The second gap of the optical superlattice −1.5 cos 4x − 1.5 cos 6x

An atom on the infinite line has H = −d²/dx² + V with V = −1.5 cos 4x − 1.5 cos 6x, of period π, in recoil units. Bound the gap between bands 2 and 3.

Bounds are rounded outwards (lower ones down, upper ones up). Percentages, and bounds on the gap for this V, come from the printed numbers.

V is even, so by Floquet theory gap n lies between the levels aₙ and bₙ that grow out of cos nx and sin nx. Here they are a₂ and b₂, of period π. Adding the amplitudes gives V ≥ v = −3.

a₂ is the second level among 1, cos 2x, cos 4x, …, where
V × 1 = −1.5 cos 4x − 1.5 cos 6x
V cos 2x = −0.75 cos 2x − 0.75 cos 4x − 0.75 cos 6x − 0.75 cos 8x
V cos 4x = −0.75 − 0.75 cos 2x − 0.75 cos 8x − 0.75 cos 10x
Twice the mean of f(H − E)g, for f and g up to cos 4x, is the matrix

  [−2E, 0, −1.5]
  [0, 3.25 − E, −0.75]
  [−1.5, −0.75, 16 − E]

At E = 3.208 its pivots in Gaussian elimination (exact in sign) are −6.42, 0.0420 and −0.250. As two are negative, min–max gives a₂ < 3.208. On the omitted waves H − E ≥ q² + v − E, where q ≥ 6 is the wave number. So the Schur complement is at least the matrix minus Σ uuᵀ/(q² + v − E), with u each wave's column of couplings. For the lower bound take E = 3.178:

omitted | u | denominator
cos 6x | (−1.5, −0.75, 0) | 36 − 3 − 3.178 = 29.822
cos 8x | (0, −0.75, −0.75) | 64 − 3 − 3.178 = 57.822
cos 10x | (0, 0, −0.75) | 100 − 3 − 3.178 = 93.822

The entries that change are
(1, 1): −6.356 − 2.25/29.822 ≈ −6.43145
(1, 2): 0 − 1.125/29.822 ≈ −0.03772
(2, 2): 0.072 − 0.5625/29.822 − 0.5625/57.822 ≈ 0.04341
(2, 3): −0.75 − 0.5625/57.822 ≈ −0.75973
(3, 3): 12.822 − 0.5625/57.822 − 0.5625/93.822 ≈ 12.80628

The pivots become −6.43, 0.0436 and 0.232. As only one is negative, a₂ ≥ 3.178.

b₂ is the lowest level among sin 2x, sin 4x, sin 6x, …, where
V sin 2x = 0.75 sin 2x + 0.75 sin 4x − 0.75 sin 6x − 0.75 sin 8x
V sin 4x = 0.75 sin 2x − 0.75 sin 8x − 0.75 sin 10x
V sin 6x = −0.75 sin 2x − 0.75 sin 10x − 0.75 sin 12x
Up to sin 6x the matrix is

  [4.75 − E, 0.75, −0.75]
  [0.75, 16 − E, 0]
  [−0.75, 0, 36 − E]

At E = 4.683 its pivots are 0.0670, 2.92 and −1.20. As one is negative, b₂ < 4.683. For the lower bound take E = 4.673:

omitted | u | denominator
sin 8x | (−0.75, −0.75, 0) | 64 − 3 − 4.673 = 56.327
sin 10x | (0, −0.75, −0.75) | 100 − 3 − 4.673 = 92.327
sin 12x | (0, 0, −0.75) | 144 − 3 − 4.673 = 136.327

The entries that change are
(1, 1): 0.077 − 0.5625/56.327 ≈ 0.06701
(1, 2): 0.75 − 0.5625/56.327 ≈ 0.74001
(2, 2): 11.327 − 0.5625/56.327 − 0.5625/92.327 ≈ 11.31092
(2, 3): 0 − 0.5625/92.327 ≈ −0.00609
(3, 3): 31.327 − 0.5625/92.327 − 0.5625/136.327 ≈ 31.31678

The pivots become 0.0670, 3.14 and 1.10. As none is negative, b₂ ≥ 4.673.

So 1.465 ≤ b₂ − a₂ ≤ 1.505. With other numbers of waves in each sector:

waves | a₂ | b₂ | uncertainty/gap | time
2 | [3.167, 3.251] | [4.671, 4.701] | 7.6% | 2 ms
3 | [3.178, 3.208] | [4.6736, 4.6824] | 2.6% | 2 ms
4 | [3.180, 3.192] | [4.674088, 4.674105] | 0.80% | 2 ms
5 | [3.180864, 3.180908] | [4.6740886, 4.6740943] | 0.0033% | 1 ms
6 | [3.1808659, 3.1808716] | [4.67408872, 4.67408912] | 0.00041% | 2 ms

The gap therefore lies in [1.49321712, 1.49322322]. Against b₂ ≈ 4.674089, the upper bound from three waves, 4.682338, is 0.008249 too high and the lower one, 4.673652, is 0.000437 too low. Using the smallest denominator throughout would leave it 0.000447 too low. Aronszajn's projection of V − v on the same waves leaves it 0.000395 too low.

Perturbatively, a₂ − b₂ is about twice the amplitude for scattering from wave number −2 to 2. Keeping only forward steps:
−2 → 2: −0.75
Twice that is about −1.50, which is 1.00 times the true value.

Changing one amplitude:

amplitude of cos 6x | a₂ − b₂
1.5 | [−1.50, −1.49]
0 | [−1.50, −1.49]
−0.75 | [−1.50, −1.49]
−1.5 | [−1.50, −1.49]
−3 | [−1.48, −1.47]
−4.5 | [−1.45, −1.44]